Weighted Anderson clusters for a spin-½ Heisenberg strip with five sites, one square and two pentagons per cell

Each cell n ∈ ℤ has spins aₙ, bₙ, cₙ, dₙ and fₙ of length ½ (ħ = 1), and

H = Σₙ [aₙ·bₙ + cₙ·dₙ + aₙ·dₙ + bₙ·fₙ + cₙ·fₙ + fₙ·bₙ₊₁ + fₙ·cₙ₊₁].

Bound the ground-state energy per cell, e, by sharing each coupling among its copies in a finite cluster, equally and then optimally.

Gaps come from the printed, rounded bounds.

If the translates of K add up to H, then e is at least K's lowest level. All bounds are verified and rounded outwards. On the consecutive sites f₁, a₂, b₂, c₂, d₂, f₂ (written f₁…f₂), equal shares give

K = a₂·b₂ + c₂·d₂ + a₂·d₂ + b₂·f₂ + c₂·f₂ + f₁·b₂ + f₁·c₂.

The sectors of K begin at −(5 + 2√10)/4 ≈ −2.8311 for total spin 0 (5 multiplets), −2.289 for 1 (9), −0.616 for 2 (5) and 1.75 for 3 (1). So e ≥ −2.832.

On c₁…f₂, equal shares give

K = a₂·b₂ + (1/2) (c₁·d₁ + c₂·d₂ + c₁·f₁ + c₂·f₂) + a₂·d₂ + b₂·f₂ + f₁·b₂ + f₁·c₂.

The sectors of K begin at −3.0085 for total spin 0 (14 multiplets), −2.547 for 1 (28), −1.784 for 2 (20), −0.505 for 3 (7) and 1.75 for 4 (1). So e ≥ −3.009.

The lowest multiplet has ⟨c₁·d₁⟩ = −0.73 and ⟨c₂·d₂⟩ = 0.01; ⟨c₁·f₁⟩ = −0.14 and ⟨c₂·f₂⟩ = −0.36. To first order, moving part of a positive coupling to a copy with a higher mean raises the level. Optimizing and rounding gives

K = a₂·b₂ + c₂·d₂ + a₂·d₂ + b₂·f₂ + 0.5 c₁·f₁ + 0.5 c₂·f₂ + f₁·b₂ + f₁·c₂.

The sectors of K begin at −2.682 for total spin 0, −2.682 for 1, −2.080 for 2, −0.520 for 3 and 1.75 for 4. So e ≥ −2.682. These shares leave d₁ out altogether.

Matrix-product states of bond dimension χ give e ≤ −2.008 (χ = 2), −2.208 (χ = 4), −2.351 (χ = 8) and −2.356 (χ = 16 to 48). For 13 of the 32 clusters tried, picked by their results, the table has the lower bound with equal shares, that level's total spin, and the bound with optimized shares. A gap is the distance to −2.356 as a fraction of |e| ≈ 2.356.

cluster | spins | states | equal shares | total spin | gap | optimized | gap | time
f₁…f₂ | 6 | 64 | −2.832 | 0 | 20% | −2.832 | 20% | 0.02 s
d₁…f₂ | 7 | 128 | −2.832 | ½ | 20% | −2.832 | 20% | 0.02 s
c₁…f₂ | 8 | 256 | −3.009 | 0 | 28% | −2.682 | 14% | 0.05 s
a₁…d₂ | 9 | 512 | −2.425 | degenerate | 2.9% | −2.425 | 2.9% | 0.02 s
b₁…f₂ | 9 | 512 | −2.798 | ½ | 19% | −2.450 | 4.0% | 0.07 s
c₁…a₃ | 9 | 512 | −3.009 | ½ | 28% | −2.682 | 14% | 0.05 s
d₁…b₃ | 9 | 512 | −3.009 | ½ | 28% | −2.682 | 14% | 0.05 s
f₁…c₃ | 9 | 512 | −2.798 | ½ | 19% | −2.450 | 4.0% | 0.07 s
a₁…f₂ | 10 | 1024 | −2.754 | 0 | 17% | −2.422 | 2.8% | 0.1 s
f₁…f₃ | 11 | 2048 | −2.534 | ½ | 7.6% | −2.390 | 1.4% | 0.1 s
d₁…f₃ | 12 | 4096 | −2.534 | degenerate | 7.6% | −2.390 | 1.4% | 0.2 s
c₁…f₃ | 13 | 8192 | −2.676 | ½ | 14% | −2.390 | 1.4% | 2 s
a₁…d₃ | 14 | 16384 | −2.505 | 0 | 6.3% | −2.378 | 0.93% | 2 s

So −2.378 ≤ e ≤ −2.356. The lower bound comes from the row a₁…d₃, by a separate certificate that is not printed. The cluster c₁…a₃, which cuts a₁·d₁, b₁·f₁, f₀·c₁ on the left and a₃·b₃, a₃·d₃, f₂·b₃, f₂·c₃ on the right, leaves an optimized gap of 0.326, which is 4.7 times the 0.069 of a₁…d₂, which cuts f₀·b₁, f₀·c₁ on the left and b₂·f₂, c₂·f₂ on the right.

On a₁…d₃, the rounded shares below, listed from left to right, prove e ≥ −2.383. This cluster's −2.378 in the table above uses the shares before rounding. At the optimum, some state of the lowest level gives all copies of a term one mean. The means are uncertified.

term | copies' means at equal shares | new shares | common mean at the optimum | trial state
aₙ·bₙ | −0.69, −0.07, −0.69 | 0.1, 0.8, 0.1 | −0.376 | −0.376
cₙ·dₙ | −0.69, −0.07, −0.69 | 0.1, 0.8, 0.1 | −0.376 | −0.376
aₙ·dₙ | −0.10, −0.73, −0.10 | 0.11, 0.78, 0.11 | −0.380 | −0.395
bₙ·fₙ | −0.18, −0.44 | 0.36, 0.64 | −0.311 | −0.302
cₙ·fₙ | −0.18, −0.44 | 0.36, 0.64 | −0.311 | −0.302
fₙ·bₙ₊₁ | −0.44, −0.18 | 0.64, 0.36 | −0.311 | −0.302
fₙ·cₙ₊₁ | −0.44, −0.18 | 0.64, 0.36 | −0.311 | −0.302

Periodic rings have the uncertified energies per cell −2.4100 for 2 cells (below [−2.378, −2.356]) and −2.3379 for 3 (above).

With coupling J on fₙ·cₙ₊₁, the cluster c₁…f₂ has these rounded best shares. The upper bounds use χ ≤ 16.

J | equal-share bound | shares of cₙ·dₙ | cₙ·fₙ | e ≥ | e ≤
0.25 | −2.629 | 0, 1 | 0.4, 0.6 | −2.372 | −2.213
0.5 | −2.738 | 0, 1 | 0.5, 0.5 | −2.459 | −2.241
1.5 | −3.322 | 0, 1 | 7/12, 5/12 | −2.976 | −2.542
2 | −3.658 | 0, 1 | 0.625, 0.375 | −3.302 | −2.795